Anticommuting sets for the transverse-field Ising model on a graph of five sites and eight bonds

Each site has a spin ½ with Pauli matrices X, Y, Z, and a string is a product of these. Enclose the lowest eigenvalue E₀ of
  (a) H = −4Z₁Z₂ − 4Z₁Z₃ − 4Z₂Z₃ − Z₂Z₄ − Z₂Z₅ − Z₃Z₄ − Z₃Z₅ − Z₄Z₅ − 2X₁ − 5X₂ − 5X₃ − X₄ − X₅
  (b) H = 3Z₁Z₂ + 3Z₁Z₃ − Z₂Z₃ − Z₂Z₄ − Z₂Z₅ + Z₃Z₄ + Z₃Z₅ + 3Z₄Z₅ − X₁ − 4X₂ − 4X₃ − X₄ − X₅

Bounds are rounded outwards (lower ones down, upper ones up). Percentages come from the rounded numbers as printed.

(a) Giving each term its own lowest eigenvalue, E₀ ≥ −31. These terms anticommute:
  Z₁Z₂ with X₁, X₂
  Z₁Z₃ with X₁, X₃
  Z₂Z₃ with X₂, X₃
  Z₂Z₄ with X₂, X₄
  Z₂Z₅ with X₂, X₅
  Z₃Z₄ with X₃, X₄
  Z₃Z₅ with X₃, X₅
  Z₄Z₅ with X₄, X₅
A sum Σ aP of mutually anticommuting strings squares to Σ a², so it is at least −√(Σ a²). Splitting the terms into such groups,
  −2X₁ − 4Z₁Z₂ ≥ −√(4 + 16) = −2√5
  −5X₂ − 4Z₂Z₃ ≥ −√(25 + 16) = −√41
  −5X₃ − 4Z₁Z₃ ≥ −√(25 + 16) = −√41
  −X₄ − Z₂Z₄ ≥ −√(1 + 1) = −√2
  −X₅ − Z₂Z₅ ≥ −√(1 + 1) = −√2
  −Z₃Z₄ − Z₃Z₅ − Z₄Z₅ ≥ −3 (term by term)
and E₀ ≥ −3 − 2√2 − 2√5 − 2√41 ≥ −23.1069.

Putting a = ⟨P⟩ gives Σ⟨P⟩² ≤ 1 on any such set. These inequalities can be added with weights, even where the sets overlap. The weighted sets
  5 × {Z₁Z₂, X₁}
  3 × {Z₁Z₂, X₂}
  8 × {Z₁Z₃, X₃}
  7 × {Z₂Z₃, X₂}
  1 × {Z₂Z₃, X₃}
  2 × {Z₂Z₄, X₂}
  2 × {Z₃Z₄, X₃}
  2 × {Z₂Z₅, X₅}
  2 × {Z₃Z₅, X₃}
  2 × {Z₄Z₅, X₄}
add up to 8⟨Z₁Z₂⟩² + 8⟨Z₁Z₃⟩² + 8⟨Z₂Z₃⟩² + 2⟨Z₂Z₄⟩² + 2⟨Z₂Z₅⟩² + 2⟨Z₃Z₄⟩² + 2⟨Z₃Z₅⟩² + 2⟨Z₄Z₅⟩² + 5⟨X₁⟩² + 12⟨X₂⟩² + 13⟨X₃⟩² + 2⟨X₄⟩² + 2⟨X₅⟩² ≤ 34. By Cauchy–Schwarz, with each squared coupling divided by its coefficient in that sum,
  ⟨H⟩² ≤ 34·(16/8 + 16/8 + 16/8 + 1/2 + 1/2 + 1/2 + 1/2 + 1/2 + 4/5 + 25/12 + 25/13 + 1/2 + 1/2) = 189703/390,
so E₀ ≥ −22.0549.

For an upper bound, take these blocks side by side (unnormalized, with Z = 1 on ↑):
  6|↑⟩ + |↓⟩ on site 1, with ⟨X₁⟩ = 12/37, ⟨Z₁⟩ = 35/37
  4|↑⟩ + |↓⟩ on site 2, with ⟨X₂⟩ = 8/17, ⟨Z₂⟩ = 15/17
  4|↑⟩ + |↓⟩ on site 3, with ⟨X₃⟩ = 8/17, ⟨Z₃⟩ = 15/17
  5|↑⟩ + |↓⟩ on site 4, with ⟨X₄⟩ = 5/13, ⟨Z₄⟩ = 12/13
  5|↑⟩ + |↓⟩ on site 5, with ⟨X₅⟩ = 5/13, ⟨Z₅⟩ = 12/13
A term's mean is the product of its parts' means in the blocks. This gives ⟨H⟩ = −4·(35/37)·(15/17) − 4·(35/37)·(15/17) − 4·(15/17)·(15/17) − (15/17)·(12/13) − (15/17)·(12/13) − (15/17)·(12/13) − (15/17)·(12/13) − (12/13)·(12/13) − 2·(12/37) − 5·(8/17) − 5·(8/17) − 5/13 − 5/13 ≤ −20.0252.

Hence −22.0549 ≤ E₀ ≤ −20.0252, a gap of 10% of the trial energy's depth below the spectrum's mean (at 0). Numerically (uncertified) E₀ ≈ −20.2611, so the lower bound has 88% of the slack. In the numerical ground state the sets have Σ⟨P⟩² ≈ 0.80, 0.93, 0.93, 0.84, 0.84, 0.84, 0.84, 0.79, 0.84, 0.89. Equality in the bound would need, among other things, ⟨X₂⟩ ≈ 0.64, ⟨X₁⟩ ≈ 0.62 and ⟨X₃⟩ ≈ 0.59, where that state has 0.52, 0.38 and 0.52.

(b) Term by term, E₀ ≥ −25. Grouping the terms,
  −4X₂ + 3Z₁Z₂ ≥ −√(16 + 9) = −5
  −4X₃ + 3Z₁Z₃ ≥ −√(16 + 9) = −5
  −X₄ − Z₂Z₄ ≥ −√(1 + 1) = −√2
  −X₅ + 3Z₄Z₅ ≥ −√(1 + 9) = −√10
  −X₁ − Z₂Z₃ + Z₃Z₄ − Z₂Z₅ + Z₃Z₅ ≥ −5 (term by term)
and E₀ ≥ −15 − √2 − √10 ≥ −19.5765.

The weighted sets
  2 × {Z₁Z₂, X₁}
  4 × {Z₁Z₂, X₂}
  6 × {Z₁Z₃, X₃}
  2 × {Z₂Z₃, X₂}
  2 × {Z₂Z₄, X₂}
  2 × {Z₃Z₄, X₃}
  2 × {Z₂Z₅, X₂}
  2 × {Z₃Z₅, X₃}
  3 × {Z₄Z₅, X₄}
  3 × {Z₄Z₅, X₅}
add up to 6⟨Z₁Z₂⟩² + 6⟨Z₁Z₃⟩² + 2⟨Z₂Z₃⟩² + 2⟨Z₂Z₄⟩² + 2⟨Z₂Z₅⟩² + 2⟨Z₃Z₄⟩² + 2⟨Z₃Z₅⟩² + 6⟨Z₄Z₅⟩² + 2⟨X₁⟩² + 10⟨X₂⟩² + 10⟨X₃⟩² + 3⟨X₄⟩² + 3⟨X₅⟩² ≤ 28. By Cauchy–Schwarz,
  ⟨H⟩² ≤ 28·(9/6 + 9/6 + 1/2 + 1/2 + 1/2 + 1/2 + 1/2 + 9/6 + 1/2 + 16/10 + 16/10 + 1/3 + 1/3) = 4774/15,
so E₀ ≥ −17.8401.

For an upper bound, take these blocks side by side:
  2|↑↑↑⟩ + 3|↑↑↓⟩ + 3|↑↓↑⟩ + 6|↑↓↓⟩ + 6|↓↑↑⟩ + 3|↓↑↓⟩ + 3|↓↓↑⟩ + 2|↓↓↓⟩ on sites 1, 2 and 3, with ⟨X₁⟩ = 21/29, ⟨X₂⟩ = ⟨X₃⟩ = 24/29, ⟨Z₂⟩ = ⟨Z₃⟩ = 0, ⟨Z₁Z₂⟩ = ⟨Z₁Z₃⟩ = −16/29, ⟨Z₂Z₃⟩ = 11/29
  |↑↑⟩ + 3|↑↓⟩ + 3|↓↑⟩ + |↓↓⟩ on sites 4 and 5, with ⟨X₄⟩ = ⟨X₅⟩ = 3/5, ⟨Z₄⟩ = ⟨Z₅⟩ = 0, ⟨Z₄Z₅⟩ = −4/5
This gives ⟨H⟩ = 3·(−16/29) + 3·(−16/29) − 11/29 + 3·(−4/5) − 21/29 − 4·(24/29) − 4·(24/29) − 3/5 − 3/5 = −2122/145 ≤ −14.6344.

Hence −17.8401 ≤ E₀ ≤ −14.6344, a gap of 22% of the trial energy's depth below the spectrum's mean (at 0). Numerically E₀ ≈ −14.6788, so the lower bound has 99% of the slack. In the ground state the sets have Σ⟨P⟩² ≈ 0.81, 0.99, 0.99, 0.81, 0.64, 0.64, 0.64, 0.64, 0.99, 0.99. Equality in the bound would need, among other things, ⟨Z₂Z₄⟩ ≈ 0.78, ⟨Z₂Z₅⟩ ≈ 0.78 and ⟨Z₃Z₄⟩ ≈ −0.78, where that state has 0.01, 0.01 and −0.01.